Delsarte–Yudin bounds for 38 particles on the sphere S² with the soft-core repulsion 1/(1 + r³)

N = 38 classical particles lie on the unit sphere in ℝ³, and r is the chord between two. The energy E sums 1/(1 + r³) over all 703 pairs, and E₀ is its minimum. Particles may coincide.

Bounds are rounded outwards (lower ones down, upper ones up). Gaps and the slack on the trial come from the printed bounds, and shares of the slack are rounded so that they add up.

Write 1/(1 + r³) as f(t), with t = x·y = 1 − r²/2. The zonal polynomials of S² are P₁ = t, P₂ = (3t² − 1)/2, P₃ = (5t³ − 3t)/2, P₄ = (35t⁴ − 30t² + 3)/8, P₅ = (63t⁵ − 70t³ + 15t)/8, … By the addition theorem, each structure factor S_k = 1 + (1/19) Σ_pairs P_k(t) is a sum of squares. For h = Σ c_k P_k,
E = 722 c₀ − 19 h(1) + Σ_pairs (f − h) + 19 Σ_(k≥1) c_k S_k,
so E₀ ≥ 722 c₀ − 19 h(1) if h ≤ f and c₁, c₂, … ≥ 0. Numerically f = 0.362 + 0.403 P₁ + 0.210 P₂ + 0.0677 P₃ + 0.00351 P₄ − 0.0142 P₅ − 0.0135 P₆ − 0.00870 P₇ + … The negative P₅ term rules out h = f.

Linear programs find h, and interval arithmetic proves h ≤ f. The dual optimum (uncertified) gives a particle w partners at each contact point t, and its first negative S_k shows the least degree worth trying next.
degree | t (w) with w ≥ 0.01 | f(t) | lower bound | next S_k ≤ −0.002 (k ≤ 30) | seconds
1 | −0.027 (37) | 0.254 | 178.2 | S₂ = −17 | 0.07
2 | −1 (9.2), 0.296 (27.8) | 0.111, 0.374 | 217.1 | S₃ = −19 | 0.1
3 | −0.648 (16), 0.373 (18.7), 1 (2.4) | 0.143, 0.416, 1 | 236.036 | S₄ = −4.6 | 0.08
4 | −0.69 (14.3), 0.29 (19.5), 1 (3.2) | 0.139, 0.371, 1 | 236.321 | S₇ = −3.0 | 0.09
7 | −0.724 (11.8), −0.376 (3.7), 0.318 (18.4), 1 (3.1) | 0.135, 0.18, 0.386, 1 | 236.485 | S₁₂ = −0.86 | 0.1
12 | −0.731 (11.2), −0.412 (4.3), 0.318 (18.4), 1 (3.1) | 0.134, 0.174, 0.386, 1 | 236.487 | S₁₇ = −1.3 | 0.1
17 | −0.738 (10.2), −0.584 (2), −0.375 (3.3), 0.319 (18.4), 1 (3.1) | 0.134, 0.151, 0.18, 0.386, 1 | 236.492 | – | 0.2

The best of 300 descents puts the particles on 9 sites, to within r = 0.02: 2 sites holding 5 and 7 sites holding 4. Pairs of sites lie at t = −0.761 (×4), −0.736 (×2), −0.717 (×1), −0.709 (×2), −0.693 (×4), −0.376 (×2), −0.006 (×2), 0.084 (×1), 0.199 (×4), 0.277 (×4), 0.297 (×2), 0.381 (×4), 0.406 (×4). Its S_k start 0.0020, 0.0031, 0.068, 1.6, 14, 3.4, 0.71. Its verified energy gives 236.492 ≤ E₀ ≤ 236.955. Random positions average 254.41, so the correlation energy (the amount that the upper bound saves) is 17.46. Relative to the correlation energy, the gap is 337% at degree 1, 114% at 2, 5.3% at 3, 3.6% at 4, 2.7% at 7, 2.7% at 12 and 2.7% at 17.

A short certificate is exactly
h = 0.35379 + 0.3865 P₁ + 0.191 P₂ + 0.0608 P₃ + 0.0046 P₄ + 0.0033 P₇,
with h ≤ f proved on 24 subintervals. It has h(1) = 0.99999 against f(1) = 1, so E₀ ≥ 236.436. Its slack on the trial is 0.519. From unrounded values, the S_k supply 54.8% of that, including S₁ (2.8%), S₂ (2.1%), S₃ (15.1%), S₄ (26.2%) and S₇ (8.6%). The table shares out the rest, assigning the trial's pairs to the nearest local minimum of f − h.
t | P₁, P₂, P₃, P₄, P₇ | f | h | pairs | share of slack
−0.723 | −0.723, 0.284, 0.14, −0.39, −0.071 | 0.13519 | 0.13508 | 232 | 6.2%
−0.37 | −0.37, −0.295, 0.428, −0.056, 0.087 | 0.18065 | 0.18058 | 32 | 0.5%
0.318 | 0.318, −0.348, −0.397, 0.041, −0.195 | 0.38565 | 0.38560 | 377 | 38.4%
1 | 1, 1, 1, 1, 1 | 1.00000 | 0.99999 | 62 | 0.1%

The same h gives E₀ ≥ 0.176895N² − 0.499995N for every N.
N | lower | trial's sites × occupancy | upper
36 | 211.256 | 8×4 + 1×3 + 1×1 | 211.709
37 | 223.669 | 1×5 + 8×4 | 224.197
38 | 236.436 | 2×5 + 7×4 | 236.955
39 | 249.557 | 9×4 + 1×3 | 250.130
40 | 263.032 | 4×5 + 5×4 | 263.506

Must particles come close? If all pairs have r ≥ r₀, h ≤ f is only needed there, and degree 30 gives E ≥ 236.595 for r₀ = 0.05, E ≥ 236.922 for r₀ = 0.1 and E ≥ 238.18 for r₀ = 0.2. The last exceeds the upper bound, so every ground state has a pair with r < 0.2.